Is there a complete gap above band 2 of a tetragonal lattice with space group P4/nmm?

An atom in the infinite continuum has H = −∇² + V with

V = 0.4 cos z − 0.3 (sin x sin z + sin y sin z).

The coordinates are the phases bᵢ·r of the cell's reciprocal basis, so ∇² = ∂x² + ∂y² + 0.25∂z², with energies in units of ħ²b₁²/2m. Reciprocal vectors G = (h, j, l) have integer entries, and |G|² = h² + j² + 0.25l². Bound Δ = min E₃(k) − max E₂(k), over the whole Brillouin zone of the primitive cell.

Bounds are rounded outwards (lower ones down, upper ones up), and squared distances are rounded up. Percentages and bounds on Δ come from the printed numbers, unless marked “before rounding” or “by slope”.

Term by term V ≥ −(0.4×1 + 0.3×2) = −1, and subdividing the cell proves V ≥ v = −0.722.

Symmetry and time reversal leave 1/16 of the zone, a polyhedron with corners Γ = (0, 0, 0), Z = (0, 0, 1/2), X = (1/2, 0, 0), R = (1/2, 0, 1/2), M = (1/2, 1/2, 0) and A = (1/2, 1/2, 1/2), where |k|² ≤ 9/16. Plane waves up to a cutoff give upper bounds. On the rest H(k) ≥ d(G) = (|G| − |k|max)² − 0.722. If every d exceeds 0.6, subtracting Σ V|G⟩⟨G|V/(d − 0.6) over them (Schur) gives a lower matrix, whose levels below 0.6 are lower bounds at every k. Where a coarse search puts the edges, the two matrices give:

G² up to | waves | least d | E₂ at A | E₃ at M
2.25 | 39 | (√3 − 0.750)² − 0.722 ≈ 0.2 | ≤ 0.2448, no lower bound | ≤ 0.3028, no lower bound
4 | 61 | (√4.25 − 0.750)² − 0.722 ≈ 1.0 | [0.2180, 0.2298] | [0.2830, 0.3020]
6.25 | 151 | (√7.25 − 0.750)² − 0.722 ≈ 3.1 | [0.22510, 0.22523] | [0.298445, 0.298474]

With 151 waves, the symmetry points and corners show that Δ ≤ 0.2985 − 0.2251 = 0.0734:

k | levels for V = 0 | lower bands, roughly | E₂ | E₃
Γ | 0, 1/4 (×2) | −0.218 | [0.1283, 0.1284] | [0.3540, 0.3542]
Z | 1/16 (×2), 9/16 (×2) | −0.215 | [0.0944, 0.0945] | [0.5110, 0.5111]
X | 1/4 (×2), 1/2 (×4) | 0.019 | [0.0188, 0.0189] | [0.4023, 0.4024]
R | 5/16 (×4) | 0.021 | [0.0211, 0.0212] | [0.3687, 0.3688]
M | 1/2 (×4) | 0.224 | [0.2237, 0.2239] | [0.2984, 0.2985]
A | 9/16 (×8) | 0.225 | [0.2251, 0.2253] | [0.3010, 0.3012]

In between, use that H(k) − |k|² is affine in k. Cut the domain into eight cells and freeze the two lowest states of each centre. Their top Ritz value is at least E₂ and convex in k, so the corners prove E₂ ≤ 0.3374:

corners (worst 6 cells) | top Ritz value there
(1/4, 1/4, 1/4), X, R, A | 0.3374, 0.0643, 0.0448, 0.2861
(1/4, 1/4, 1/4), X, M, A | 0.3318, 0.0548, 0.2764, 0.3005
Γ, X, R, (1/4, 1/4, 1/4) | 0.3311, 0.1875, 0.1963, 0.2299
Γ, Z, R, (1/4, 1/4, 1/4) | 0.1877, 0.1198, 0.3100, 0.2140
(1/4, 1/4, 1/4), (1/4, 1/4, 1/2), R, A | 0.2765, 0.2658, 0.0896, 0.3002
(1/4, 1/4, 0), X, M, (1/4, 1/4, 1/4) | 0.2865, 0.0772, 0.2893, 0.2941

For E₃, cut the domain afresh, and in each cell add to the lower matrix a large multiple of the projector on the centre's two lowest states. That has rank two, so the least eigenvalue μ is still at most E₃. For any point c, μ − |k − c|² is concave in k, so its least value at the corners bounds the whole cell. With rounded entries this gives E₃ ≥ 0.1726:

corners (worst 6 cells) | μ there | c | squared distance to c | least difference
(1/4, 1/4, 1/4), Z, R, A | 0.4076, 0.5087, 0.2126, 0.2643 | (0.5, 0.2, 0.5) | 0.0807, 0.2900, 0.0400, 0.0900 | 0.1726
Γ, X, M, (1/4, 1/4, 1/4) | 0.3513, 0.2642, 0.2624, 0.3936 | (0.34, 0.25, 0) | 0.1781, 0.0881, 0.0881, 0.0238 | 0.1732
Γ, X, R, (1/4, 1/4, 1/4) | 0.3334, 0.2536, 0.2225, 0.3926 | (0.34, 0, 0.34) | 0.1445, 0.0545, 0.0320, 0.0727 | 0.1889
(1/4, 0, 1/4), (1/4, 0, 1/2), R, (1/4, 1/4, 1/4) | 0.3722, 0.3644, 0.2196, 0.3984 | R | 0.0782, 0.0625, 0, 0.1407 | 0.2196
(1/4, 1/4, 1/4), X, R, A | 0.2966, 0.3640, 0.3481, 0.2662 | (0.49, 0.33, 0.33) | 0.0656, 0.1363, 0.1163, 0.0363 | 0.2277
(1/4, 1/4, 1/4), X, M, A | 0.3046, 0.3806, 0.2662, 0.2681 | (0.49, 0.36, 0.24) | 0.0698, 0.1441, 0.0341, 0.0366 | 0.2315

Conversely, E₂ ≥ 0.2302 at (3/8, 3/8, 0), found by the bisection below, and E₃ ≤ 0.298474 at M, so Δ ≤ 0.068274. The slack is the distance to that, as a share of its size. Now bisect the worst cell repeatedly, each half keeping its parent's bound if that is better. Here the corner values and distances aren't rounded. For comparison, the last column uses only that √(E + 0.722) has slope at most 1 in k, with at least as many cells.

cells | max E₂ ≤ | min E₃ ≥ | Δ ≥ | slack | time | Δ ≥, by slope
3 + 3 | 0.5437 | 0.1023 | −0.4414 | 747% | 48 ms | −1.6367
8 + 8 | 0.3374 | 0.1732 | −0.1642 | 341% | 0.2 s | −1.1429
40 + 40 | 0.2798 | 0.2698 | −0.0100 | 115% | 0.9 s | −0.5816
200 + 200 | 0.2458 | 0.2926 | 0.0468 | 31% | 4.7 s | −0.2505
800 + 800 | 0.2333 | 0.2980 | 0.0647 | 5.2% | 21 s | −0.1007

So 0.0647 ≤ Δ ≤ 0.068274, and the gap is complete. Before rounding, the cutoff's uncertainty in the two levels behind the upper bound makes up 1.6% of this interval. The cells that could still hold the edges are too spread out to locate them. The symmetry points and corners alone overestimate Δ by at least 0.2984 − 0.2253 − 0.06828 = 0.00482.

The same proof at other depths gives:

V scaled by | max E₂ | min E₃ | Δ
0.25 | [0.4923, 0.4957] | [0.2644, 0.2645] | [−0.2313, −0.2278]
0.5 | [0.4097, 0.4220] | [0.2962, 0.2965] | [−0.1258, −0.1132]
0.75 | [0.3208, 0.3374] | [0.3212, 0.3230] | [−0.0162, 0.0022]
1 | [0.2302, 0.2333] | [0.2980, 0.298474] | [0.0647, 0.068274]

The gap opens between 0.5 and 1 times this depth.